Slicing a valley into transverse oscillators

(a) A particle in two dimensions has H = −∇² + V with V = x⁴ + 2x² + 64(y − x/2)² (ħ²/2m = 1). E₀ is its lowest energy. Bound E₀ from below by solving for y at fixed x, and from above by a trial state.
(b) As in (a), with V = 3x⁴ + 2x² + 64(y − x/2)².

Bounds are rounded outwards (lower ones down, upper ones up). Gaps and percentages come from the rounded numbers as printed.

(a) At fixed x the y oscillator has energy at least 8. So E₀ is at least the lowest level of a particle on the line, for which now V = x⁴ + 2x² + 8. Its ground state is even, so work on x > 0. For real W(x), integrating ‖ψ′ + Wψ‖² by parts gives H = A†A + U, with A = d/dx + W and U = V + W′ − W² (W(0) = 0 leaves no boundary term). As A†A ≥ 0, E₀ ≥ inf U, and a number lies under U if the difference can be written with no negative term.

With W = ax, U = x⁴ + (2 − a²)x² + a + 8, and inf U is largest near a = 1.62. For W = 3x/2,
  W′ = 3/2 and W² = 9x²/4
  U = x⁴ − x²/4 + 19/2
  U − 607/64 = x⁴ − x²/4 + 1/64 = (x² − 1/8)² ≥ 0
so E₀ ≥ 607/64 > 9.484.

With W = bx² + ax, U = (1 − b²)x⁴ − 2abx³ + (2 − a²)x² + 2bx + a + 8, and inf U is largest near a = 1.61 and b = 0.213. For W = x²/4 + 3x/2,
  W′ = x/2 + 3/2 and W² = x⁴/16 + 3x³/4 + 9x²/4
  U = 15x⁴/16 − 3x³/4 − x²/4 + x/2 + 19/2
  U − 19/2 = 15x⁴/16 − 3x³/4 − x²/4 + x/2 = (15/16)x²(x − 1)² + (9/8)x(x − 2/3)² + 5x²/16 ≥ 0
so E₀ ≥ 19/2 = 9.5.

Upper bound, in the plane. Under ψ², let x and y − κx/2 be independent Gaussians with variances α and β, and means 0. The Gaussian has ⟨H⟩ = 1/(4α) + 1/(4β) + κ²/(16β) + 3α² + 2α + 64β + 16α(1 − κ)², and α = 1/4, β = 1/15 and κ = 4/5 give E₀ ≤ 1 + 15/4 + 3/5 + 11/16 + 64/15 + 4/25 = 12557/1200 < 10.465.

So 9.500 ≤ E₀ ≤ 10.465, a gap of 9.2% of the zero-point energy. Numerically (uncertified) E₀ ≈ 10.4580. On the same scale the lower bounds 9.484 and 9.500 miss it by 9.3% and 9.2%, and the upper by 0.067%. The problem on the line has its level near 9.6778, so slicing causes 81% of the best lower bound's miss.

(b) At fixed x the y oscillator has energy at least 8. So E₀ is at least the lowest level of a particle on the line, for which now V = 3x⁴ + 2x² + 8.

With W = ax, U = 3x⁴ + (2 − a²)x² + a + 8, and inf U is largest near a = 1.89. For W = 2x,
  W′ = 2 and W² = 4x²
  U = 3x⁴ − 2x² + 10
  U − 29/3 = 3x⁴ − 2x² + 1/3 = 3(x² − 1/3)² ≥ 0
so E₀ ≥ 29/3 > 9.666.

With W = bx² + ax, U = (3 − b²)x⁴ − 2abx³ + (2 − a²)x² + 2bx + a + 8, and inf U is largest near a = 1.86 and b = 0.465. For W = 3x²/4 + 7x/4,
  W′ = 3x/2 + 7/4 and W² = 9x⁴/16 + 21x³/8 + 49x²/16
  U = 39x⁴/16 − 21x³/8 − 17x²/16 + 3x/2 + 39/4
  U − 39/4 = 39x⁴/16 − 21x³/8 − 17x²/16 + 3x/2 = x(x − 1)²(39x/16 + 5/4) + x(x − 1/2)² ≥ 0
so E₀ ≥ 39/4 = 9.75.

Upper bound, in the plane. The Gaussian has ⟨H⟩ = 1/(4α) + 1/(4β) + κ²/(16β) + 9α² + 2α + 64β + 16α(1 − κ)², and α = 1/5, β = 17/250 and κ = 19/25 give E₀ ≤ 5/4 + 125/34 + 361/680 + 19/25 + 544/125 + 576/3125 < 10.754.

So 9.750 ≤ E₀ ≤ 10.754, a gap of 9.4% of the zero-point energy. Numerically (uncertified) E₀ ≈ 10.7379. On the same scale the lower bounds 9.666 and 9.750 miss it by 10% and 9.2%, and the upper by 0.15%. The problem on the line has its level near 9.9911, so slicing causes 76% of the best lower bound's miss.